Is there a complete gap above band 1 of a centred rectangular lattice with plane group c2mm?

An atom in the infinite continuum has H = −∇² + V with

V = 3 cos x cos y − 2 cos 2y.

The coordinates are the phases bᵢ·r of the conventional cell's reciprocal basis, so ∇² = ∂x² + 1.5∂y², with energies in units of ħ²b₁²/2m. Reciprocal vectors G = (h, j) have integer entries with h + j even, and |G|² = h² + 1.5j². Bound Δ = min E₂(k) − max E₁(k), over the whole Brillouin zone of the primitive cell.

Bounds are rounded outwards (lower ones down, upper ones up), and squared distances are rounded up. Percentages and bounds on Δ come from the printed numbers, unless marked “before rounding” or “by slope”.

Term by term, V ≥ v = −(3×1 + 2×1) = −5. Treated as separate oscillators (uncertified), the wells give Δ ≈ 2.5.

well at (in units of π) | per primitive cell | V | curvatures κ | quanta √(2κ) | lowest level
(0, 1) | 1 | −5.00 | 3.00, 16.5 | 2.45, 5.74 | −0.91

Symmetry and time reversal leave 1/4 of the zone, a quadrilateral with corners Γ = (0, 0), (1, 0), (1, 1/6) and (0, 5/6), where |k|² ≤ 25/24. Plane waves up to a cutoff give upper bounds. On the rest H(k) ≥ d(G) = (|G| − |k|max)² − 5. If every d exceeds 0.9, subtracting Σ V|G⟩⟨G|V/(d − 0.9) over them (Schur) gives a lower matrix, whose levels below 0.9 are lower bounds at every k. Where a coarse search puts the edges, the two matrices give:

G² up to | waves | least d | E₁ at (1, 0) | E₂ at (1, 0)
6 | 9 | (√10 − 1.02)² − 5 ≈ −0.4 | ≤ −1.05, no lower bound | ≤ 0.69, no lower bound
16 | 23 | (√22 − 1.02)² − 5 ≈ 8.5 | [−1.349, −1.331] | [0.290, 0.316]
38.5 | 51 | (√40 − 1.02)² − 5 ≈ 23.1 | [−1.33886, −1.33882] | [0.30365, 0.30373]

With 51 waves, the symmetry points and corners show that Δ ≤ 0.31 + 1.34 = 1.65:

k | levels for V = 0 | E₁ | E₂
Γ | 0, 5/2 (×4) | [−1.49, −1.48] | [0.83, 0.84]
(1/2, 1/2) | 5/8 (×2) | [−1.41, −1.40] | [0.44, 0.45]
(1, 0) | 1 (×2) | [−1.34, −1.33] | [0.30, 0.31]
(1, 1/6) | 25/24 (×3) | [−1.35, −1.34] | [0.33, 0.34]

In between, use that H(k) − |k|² is affine in k. Cut the domain into six cells and freeze the lowest state of each centre. Its energy is at least E₁ and convex in k, so the corners prove E₁ ≤ −1.09:

corners | top Ritz value there
Γ, (1/2, 0), (1/2, 1/12) | −1.40, −1.39, −1.38
Γ, (1/2, 1/12), (1/2, 1/2) | −1.34, −1.37, −1.22
Γ, (1/2, 1/2), (0, 5/6) | −1.19, −1.28, −1.09
(1/2, 0), (1, 0), (1/2, 1/12) | −1.38, −1.19, −1.38
(1/2, 1/12), (1, 0), (1, 1/6) | −1.28, −1.28, −1.29
(1/2, 1/12), (1, 1/6), (1/2, 1/2) | −1.32, −1.21, −1.30

For E₂, cut the domain afresh, and in each cell add to the lower matrix a large multiple of the projector on the centre's lowest state. That has rank one, so the least eigenvalue μ is still at most E₂. For any point c, μ − |k − c|² is concave in k, so its least value at the corners bounds the whole cell. With rounded entries this gives E₂ ≥ 0.17:

corners | μ there | c | squared distance to c | least difference
Γ, (1/2, 0), (1/2, 1/12) | 0.76, 0.46, 0.46 | (0.5, 0.04) | 0.26, 0.01, 0.01 | 0.45
Γ, (1/2, 1/12), (1/2, 1/2) | 0.75, 0.46, 0.35 | (0.46, 0.38) | 0.43, 0.14, 0.03 | 0.32
Γ, (1/2, 1/2), (0, 5/6) | 0.80, 0.32, 0.30 | (0.18, 0.62) | 0.61, 0.13, 0.11 | 0.19
(1/2, 0), (1, 0), (1/2, 1/12) | 0.45, 0.17, 0.45 | (1, 0) | 0.25, 0, 0.27 | 0.17
(1/2, 1/12), (1, 0), (1, 1/6) | 0.35, 0.26, 0.29 | (0.84, 0.03) | 0.12, 0.03, 0.06 | 0.23
(1/2, 1/12), (1, 1/6), (1/2, 1/2) | 0.44, 0.21, 0.43 | (0.88, 0.25) | 0.19, 0.03, 0.24 | 0.18

Conversely, E₁ ≥ −1.33886 at (1, 0) and E₂ ≤ 0.30373 there too, so Δ ≤ 1.64259. The slack is the distance to that, as a share of its size. Now bisect the worst cell repeatedly, each half keeping its parent's bound if that is better. Here the corner values and distances aren't rounded. For comparison, the last column uses only that √(E + 5) has slope at most 1 in k, with at least as many cells.

cells | max E₁ ≤ | min E₂ ≥ | Δ ≥ | slack | time | Δ ≥, by slope
2 + 2 | −0.89 | −0.32 | 0.57 | 65% | 10 ms | −3.97
6 + 6 | −1.09 | 0.17 | 1.26 | 23% | 44 ms | −2.35
24 + 24 | −1.320 | 0.297 | 1.617 | 1.6% | 0.2 s | −0.06
100 + 100 | −1.33881 | 0.30365 | 1.64246 | 0.0079% | 0.8 s | 0.95

So 1.64246 ≤ Δ ≤ 1.64259, and the gap is complete. Before rounding, the cutoff's uncertainty in the two levels behind the upper bound makes up 89% of this interval. Discarding the cells whose bounds rule them out puts the maximum within 0.09 of (1, 0) and the minimum within 0.032 of (1, 0), up to symmetry. The oscillator estimate is about 1.5 times the gap.

The same proof at other depths gives:

V scaled by | max E₁ | min E₂ | Δ
0.25 | [0.68, 0.69] | [0.76, 0.78] | [0.07, 0.10]
0.5 | [0.08, 0.10] | [0.81, 0.82] | [0.71, 0.74]
0.75 | [−0.60, −0.58] | [0.61, 0.62] | [1.19, 1.22]
1 | [−1.33886, −1.33881] | [0.30365, 0.30373] | [1.64246, 1.64259]